⁷²Ni in the p3/2–f5/2–p1/2–g9/2 shell model with a surface delta force, spin 1

⁷²Ni is modelled as 16 neutrons outside an inert ⁵⁶Ni core, in the finite basis of the orbits 1p3/2, 0f5/2, 1p1/2 and 0g9/2 at ε = 0, 0.8, 1.1 and 3.5 MeV. They interact only through the surface delta force −4πA δ(Ω₁₂), with all radial integrals set to 1 and A = 0.4 MeV. Bound E, the lowest of the 331 levels with spin I = 1 and either parity.

Bounds are rounded outwards (lower ones down, upper ones up). Gaps come from the printed numbers, and each set of other percentages is rounded to sum to 100%, counting any unlisted rest.

Some diagonal elements of the interaction V, in MeV:
f5/2–f5/2, J = 0, 2, 4: −1.20, −0.27, −0.11
f5/2–p1/2, J = 2, 3: −0.48, 0
f5/2–g9/2, J = 2…7: 0, −0.10, 0, −0.22, 0, −0.59
p1/2–p1/2, J = 0: −0.40
p1/2–g9/2, J = 4, 5: 0, −0.36
g9/2–g9/2, J = 0, 2, 4, 6, 8: −2.00, −0.48, −0.25, −0.15, −0.08
Between J = 0 pairs in p3/2, f5/2, p1/2, g9/2, V ≈ [−0.80, −0.98, −0.57, −1.26; −0.98, −1.20, −0.69, −1.55; −0.57, −0.69, −0.40, −0.89; −1.26, −1.55, −0.89, −2.00].

Average over all determinants of (p3/2)⁴ (f5/2)⁶ (p1/2)² (g9/2)⁴. Pair counts times means of the unrounded V are 6·(−0.267) for p3/2–p3/2, 24·(−0.200) for p3/2–f5/2, 8·(−0.200) for p3/2–p1/2, 16·(−0.200) for p3/2–g9/2, 15·(−0.240) for f5/2–f5/2, 12·(−0.200) for f5/2–p1/2, 24·(−0.200) for f5/2–g9/2, 1·(−0.400) for p1/2–p1/2, 8·(−0.200) for p1/2–g9/2 and 6·(−0.222) for g9/2–g9/2. With Σε = 21, this centroid, taken without regard to spin, is −4.33.

H is the sum over 120 pairs of V + (ε₁ + ε₂)/15, whose lowest eigenvalues are at least −4.155 (J = 0⁺), −1.684 (J = 2⁺), −0.671 (J = 4⁺), −0.627 (J = 3⁻), −0.552 (J = 5⁻) and −0.301 (J = 7⁻). So E ≥ 120·(−4.155) ≥ −498.60. By Yang's bound one pair state holds at most 16·8/(2·22) = 32/11 pairs, so filling the multiplets gives E ≥ (32/11)·(−4.155) + (160/11)·(−1.684) + (288/11)·(−0.671) + (224/11)·(−0.627) + 32·(−0.552) + 24·(−0.301) ≥ −91.81.

Minimizing ⟨H⟩ over two-body density matrices that obey necessary conditions gives a lower bound. Coupled to good angular momentum, the matrix has 65 entries, with ⟨I²⟩ = 2 (which fixes the spin only on average). D, Q and G require ⟨O†O⟩ ≥ 0 for O = aa, a†a† and a†a, and T1 and T2 require ⟨O†O + OO†⟩ ≥ 0 for a†a†a† and a†a†a, in blocks labelled by the rank and parity of O. Where a row's optimum clearly violates a block not yet imposed, one is named.
conditions | blocks, largest size | E ≥ | gap | violated eigenvalue | time
D | 13, 6 | −293.57 | 6605% | G(1⁺): −15 | 40 ms
DQ | 26, 6 | −34.95 | 727% | G(1⁺): −1.2 | 50 ms
DG | 29, 9 | −9.94 | 159% | Q(0⁺): −0.39 | 80 ms
DQG | 42, 9 | −9.13 | 140% | T2(3/2⁺): −0.25 | 0.1 s
+T1 | 63, 16 | −9.12 | 140% | T2(3/2⁺): −0.088 | 0.3 s
+T2 | 88, 50 | −8.99 | 137% | – | 2 s
From above, diagonalization in the better parity sector (3,000 states, 4 s) gives −2.96. So −8.99 ≤ E ≤ −2.96 MeV, with the lower bound from the +T2 row, whose own certificate isn't printed. Gaps to that upper bound are shares of 4.40 MeV, the depth of V's lowest eigenvalue.

In the trial state, the DQG certificate's squares make up its gap of 6.17 MeV (G 98%, Q 2%). Of its 16 G blocks, these matter most. Listed, from unrounded values, are the lowest eigenvalue at the DQ optimum, the MeV lost if the block is dropped, its squares' value in the trial state, and the main transitions in its leading square.
block | eigenvalue | loss | value | transitions
(1⁺) | −1.18 | 0.58 | 1.15 | 31% f5/2→p3/2, 20% p3/2→f5/2, 20% f5/2→f5/2
(3⁺) | −0.90 | 0.25 | 1.31 | 28% f5/2→f5/2, 22% p1/2→f5/2, 18% f5/2→p1/2
(2⁻) | −0.50 | 0.092 | 0.25 | 90% g9/2→f5/2, 10% f5/2→g9/2
(3⁻) | −0.53 | 0.071 | 0.42 | 58% g9/2→p3/2, 33% g9/2→f5/2, 5% p3/2→g9/2
(5⁻) | −0.66 | 0.066 | 0.45 | 50% g9/2→f5/2, 32% g9/2→p1/2, 7% g9/2→p3/2
(4⁻) | −0.66 | 0.052 | 0.26 | 48% g9/2→p1/2, 23% g9/2→p3/2, 19% g9/2→f5/2
(2⁺) | −0.95 | 0.028 | 0.35 | 32% f5/2→p3/2, 22% p3/2→f5/2, 19% p1/2→p3/2

The orbits' occupations (uncertified), and the number of pairs in the fullest J = 0 state:
optimum | p3/2 | f5/2 | p1/2 | g9/2 | pairs
DQ | 3.22 | 4.95 | 1.41 | 6.42 | 9.83
DQG | 3.82 | 5.61 | 1.85 | 4.72 | 2.20
+T1 | 3.82 | 5.61 | 1.85 | 4.72 | 2.19
+T2 | 3.83 | 5.63 | 1.85 | 4.69 | 2.17
diagonalization | 3.92 | 5.14 | 1.74 | 5.19 | 0.99

The lowest level of each of these spins, with the same H, has these two lower bounds and upper bound:
I | DQG | +T2 | E ≤
0 | −9.15 | −9.00 | −8.97
1 | −9.13 | −8.99 | −2.96
2 | −9.07 | −8.90 | −6.67
3 | −8.98 | −8.75 | −4.69
4 | −8.86 | −8.54 | −6.32
5 | −8.71 | −8.26 | −4.92
6 | −8.52 | −7.91 | −6.18
These figures can't order I = 1 against I = 0. Above the I = 0 level, I = 2 lies at 0.07 to 2.33, I = 4 lies at 0.43 to 2.68 and I = 6 lies at 1.06 to 2.82 MeV, and I = 3 and 5 lie above it too. A mixture of the I = 0 and 6 trial states has the same ⟨I²⟩ as I = 1 and an energy of at most −8.83, so no further positivity condition could lift that spin's bound above that energy.